Stark shift of trichloroacetaldehyde at 5 kV/cm

Treat trichloroacetaldehyde (SMILES O=CC(Cl)(Cl)Cl) as a rigid rotor with principal axes a, b and c, ignoring nuclear spin. Its calculated dipole (B3LYP/def2-SVPD) is 1.52 D along the a axis and 0.55 D along the c axis. With no angular momentum about the field, a state is a function of the field's direction n = (x, y, z) in the frame (a, b, c). In GHz, with its rounded rotational constants, a coupling of 0.5034 per D·kV/cm and L = −i n×∇ on the unit sphere,

H = 1.82 L_x² + 1.62 L_y² + 1.5 L_z² − 3.83x − 1.38z.

Bound its lowest eigenvalue E, and how well 5 kV/cm orients the dipole. All claims are about this model, not about experiment.

Bounds, including derived ones and any figure marked "at least", are rounded outwards (lower ones down, upper ones up), and the field term's minimum is rounded down. Gaps and percentages come from the printed bounds.

The field term alone gives E ≥ −4.07104. To use the kinetic energy, take Barta's bound E ≥ min Hψ/ψ with ψ = exp(k·n). The linear part of this local energy is (3.12k_x − 3.83)x + (3.44k_z − 1.38)z, when k_y = 0, and the rest is −1.82(n×k)_x² − 1.62(n×k)_y² − 1.5(n×k)_z². Cancelling the linear part, with k ≈ (1.23, 0, 0.401), proves E ≥ −2.71. The better choice k = (0.81, 0, 0.273) has

Hψ/ψ ≈ −1.3028x − 0.4409z − 0.1207x² + 0.7165xz − 1.1198y² − 1.0629z².

Add 1.185(x² + y² + z² − 1), which is zero, and complete the squares:

1.064(x + 0.3366z − 0.6121)² + 0.06521y² + 0.001538(z − 0.7667)² − 1.5846.

Done in exact fractions, this gives E ≥ −1.585.

From above, k = (0.96, 0, 0.32) has |⟨n⟩| = coth 2|k| − 1/(2|k|) = 0.541439, with |k| = 1.01193, and energy (0.541439/1.01193)(1.56·0.96² + 1.72·0.32² − 3.83·0.96 − 1.38·0.32). Hence E ≤ −1.340.

For a convergent ladder, keep the spherical harmonics up to J, and within the rest replace the field term by its minimum, about −4.07104. That lowers H and leaves only shell J + 1 coupled; higher shells lie above 1.5(J + 2)(J + 3) − 4.07104. At J = 0 the coupled levels solve E = −3.83²/[3(−0.951 − E)] − 1.38²/[3(−0.631 − E)], the rest of shell 1 lies at −0.751, and the bound is the least of all these.

J | lower | Ritz (upper) | gap/|E| | time
0 | −2.9 | 0 | 215% | 5 ms
1 | −1.42 | −1.25 | 13% | 5 ms
2 | −1.3517 | −1.3491 | 0.19% | 6 ms
3 | −1.351185 | −1.351169 | 0.0012% | 6 ms
4 | −1.3511825 | −1.3511823 | 1.5×10⁻⁵% | 8 ms

So the exponentials miss E by 17% from below and 0.83% from above, and the ladder passes them at J = 1 and J = 2. Second-order perturbation theory, −(3.83²/3.12 + 1.38²/3.44)/3 = −1.752, is too low by at least 0.40. Harmonic libration about the field, with quanta 3.537 and 3.632, gives half their sum less 4.07104, or −0.487, too high by at least 0.86. Taken alone, the dipole along a gives [−1.2304, −1.2303] and the dipole along c gives [−0.17785, −0.17784]; their sum is too low by at least 0.056.

E is concave in the field, and its slope against the relative field is −√(3.83² + 1.38²)⟨cos⟩, for the angle between dipole and field. At 4.95 and 5.05 kV/cm it is at least −1.329029 and −1.373434, against at most −1.351182 midway. So (−1.329029 + 1.351182)/0.01 ≤ √(3.83² + 1.38²)⟨cos⟩ ≤ (−1.351182 + 1.373434)/0.01, and for trichloroacetaldehyde ⟨cos⟩ lies in [0.5441, 0.5466]. The last Ritz state has ⟨n⟩ = (0.518, 0, 0.173), uncertified, for a dipole along (0.941, 0, 0.339). The next eigenvalue of this H, 3.12 above E without a field, lies in [2.809269, 2.809270] by the last row's matrices, which is 4.16045 to 4.16046 above it.

Gaps and ratios use the printed bounds unless stated. Intermediate decimals and uncertified values are each rounded from full precision, but the libration estimate uses the printed ones. The comparisons with E use the table's best bounds, which are tighter than the worked exponentials'.